Magnetization curves of an Ising model on the maple-leaf lattice, with J₁, J₁′, J₁″, J₂ and J₂″

The infinite maple-leaf lattice consists of the integer points (x, y) with x + 3y not divisible by 7, with metric R² = x² + xy + y². Each site has a spin σ = ±1, and H = Σ J σᵢσⱼ, counting each pair once, with couplings labelled by symmetry class.

class | R² | example | pairs per site
1 | 1 | (1,0) to (2,0) | 1
1′ | 1 | (1,0) to (0,1) | 1
1″ | 1 | (0,1) to (1,1) | 1/2
2 | 3 | (−1,0) to (0,1) | 1
2″ | 3 | (1,0) to (0,2) | 1/2

Bound the least energy per site E₀ at each magnetization M from 0 to 1/3, for (J₁, J₁′, J₁″, J₂, J₂″) = (4, 4, −1, 1, 2).

With spatial averages M = ⟨σ⟩ and C = ⟨σᵢσⱼ⟩, the energy per site is E = J₁C₁ + J₁′C₁′ + (1/2)J₁″C₁″ + J₂C₂ + (1/2)J₂″C₂″. An inequality that holds in every state of a small cluster can be averaged over all the cluster's symmetry images. That makes it a linear constraint on these moments in any configuration, periodic or not. Below, a, b, c, … are the values on a cluster's sites, in order, and brackets give the classes of their pairs. Coexisting domains of two structures attain the chord between their points (M, E). Kanamori's method proves a chord to be E₀ by writing E minus the chord as a sum of nonnegative terms.

For (4, 4, −1, 1, 2), E = 4C₁ + 4C₁′ − (1/2)C₁″ + C₂ + C₂″. A search of periodic cells suggests these structures, with moments (M, C₁, C₁′, C₁″, C₂, C₂″):
I: σ = −1 only where 2x − y ≡ 1, 2, 5, 6, 10, 11 mod 14 (12-site cell); (0, −1/3, −1, 1/3, 1, 1/3); E = −25/6
II: σ = −1 only where 2x − y ≡ 1, 2, 5, 9, 12, 13, 17, 18 mod 21 (18-site cell); (1/9, −1/3, −7/9, 5/9, 5/9, 1/9); E = −73/18
III: σ = −1 only where 3x − 5y ≡ 1, 2, 3, 5, 9, 11, 12, 13, 22, 23, 27, 29, 33, 34 mod 42 (36-site cell); (2/9, −1/3, −5/9, 5/9, 1/9, 1/9); E = −65/18
IV: σ = −1 only where 2x − y ≡ 1, 5, 9, 13 mod 14 (12-site cell); (1/3, −1/3, −1/3, 1/3, −1/3, 1/3); E = −17/6

On the pair a (1,0), b (0,1) [in class 1′], L₁ = ⟨(1−a)(1−b)⟩ = 1 − 2M + C₁′ ≥ 0.
On the equilateral triangle a (1,0), b (0,1), c (1,1) [ac in class 1; ab in 1′; bc in 1″], ⟨(a+b−c)²⟩ = 3 − 2C₁ + 2C₁′ − 2C₁″ ≥ 1, as the sum is odd, so L₂ = 1 − C₁ + C₁′ − C₁″ ≥ 0.
On (1,0), (−1,1), (0,1) [ac, bc in 1′; ab in 2], (a+b+c)² ≥ 1 gives L₃ = 1 + 2C₁′ + C₂ ≥ 0.
On (1,0), (0,1), (0,2) [bc in 1; ab in 1′; ac in 2″], (a+b+c)² ≥ 1 gives L₄ = 1 + C₁ + C₁′ + C₂″ ≥ 0.
On (1,0), (2,0), (1,1) [all pairs in class 1], (a+b+c)² ≥ 1 gives L₅ = 1 + 3C₁ ≥ 0.
Chord I–II is exact, as E − (M − 25/6) = (1/2)L₁ + (1/2)L₂ + L₃ + L₄ + (7/6)L₅ ≥ 0.
On a (1,0), b (2,0), c (3,0), d (0,1), e (1,1), f (2,1), g (0,2), k (2,2), l (0,3), m (1,3), add these lines, whose means follow the arrows:
  −(g + l + m) − 2(a + b + c + f + k) − 3e → −16M
  3be + 2(ab + cf) − dg → 6C₁
  3(ef + fk) + 2(ad + bc + eg + gl) + km + lm → 16C₁′
  −4de → −4C₁″
  2ek + el + fg → 4C₂
  2ce → 2C₂″
  2ck − 2bd → 0, in a further class 2′, with R² = 3
  2ac − (bg + dl) → 0, in a further class 3, with R² = 4
  bk − df → 0, in a further class 3′, with R² = 4
  bm − dk → 0, in a further class 4, with R² = 7
Over 2¹⁰ states the least sum is −16, so L₆ = 8 − 8M + 3C₁ + 8C₁′ − 2C₁″ + 2C₂ + C₂″ ≥ 0.
On a cluster of 18 sites, optimized weights (not listed), checked on all 2¹⁸ states, give L₇ = 15 − 14M + 12C₁ + 15C₁′ − C₁″ + 4C₂ + 5C₂″ ≥ 0.
Chord II–III is exact, as E − (4M − 9/2) = (1/6)L₁ + (1/2)L₅ + (1/6)L₆ + (1/6)L₇ ≥ 0.
On the rhombus a (1,0), b (0,1), c (1,1), d (0,2) [ac, bd in 1; ab, cd in 1′; bc in 1″; ad in 2″], ⟨(a+b+c+d−1)²⟩ = 5 − 8M + 4C₁ + 4C₁′ + 2C₁″ + 2C₂″ ≥ 1, so L₈ = 2 − 4M + 2C₁ + 2C₁′ + C₁″ + C₂″ ≥ 0.
On a (1,−1), b (1,0), c (2,0), d (0,1), e (1,1), add:
  −(a + b + c + d) → −4M
  bc + ce → 2C₁
  ab + bd → 2C₁′
  −de → −C₁″
  ad → C₂
  ac → C₂″
Over 2⁵ states the least sum is −3, so L₉ = 3 − 4M + 2C₁ + 2C₁′ − C₁″ + C₂ + C₂″ ≥ 0.
Chord III–IV is exact, as E − (7M − 31/6) = (3/2)L₁ + (1/4)L₃ + (2/3)L₅ + (1/4)L₈ + (3/4)L₉ ≥ 0.

So in a field, with energy E − hM, M = 0 for 0 < h < 1, M = 1/9 for 1 < h < 4 and M = 2/9 for 4 < h < 7. A linear program at fixed M also bounds E₀, starting from the range that the one-site moment leaves each term alone (Fréchet's inequalities). The table gives its bound at the M of I, II, III and IV as larger clusters are admitted, and the worst gap there, relative to the 338/81 by which II beats a random arrangement with the same M, which has E = 19/162.

M | 0 | 1/9 | 2/9 | 1/3 | gap
each term alone (Fréchet) | −21/2 | −149/18 | −109/18 | −23/6 | 152%
plus L on ≤ 3 sites | −25/6 | −73/18 | −71/18 | −23/6 | 24%
plus L on ≤ 4 sites | −25/6 | −73/18 | −71/18 | −23/6 | 24%
plus L on ≤ 5 sites | −25/6 | −73/18 | −65/18 | −17/6 | 0
plus L on ≤ 10 sites | −25/6 | −73/18 | −65/18 | −17/6 | 0
plus L on ≤ 18 sites | −25/6 | −73/18 | −65/18 | −17/6 | 0

The searches whose results were kept took 1 s.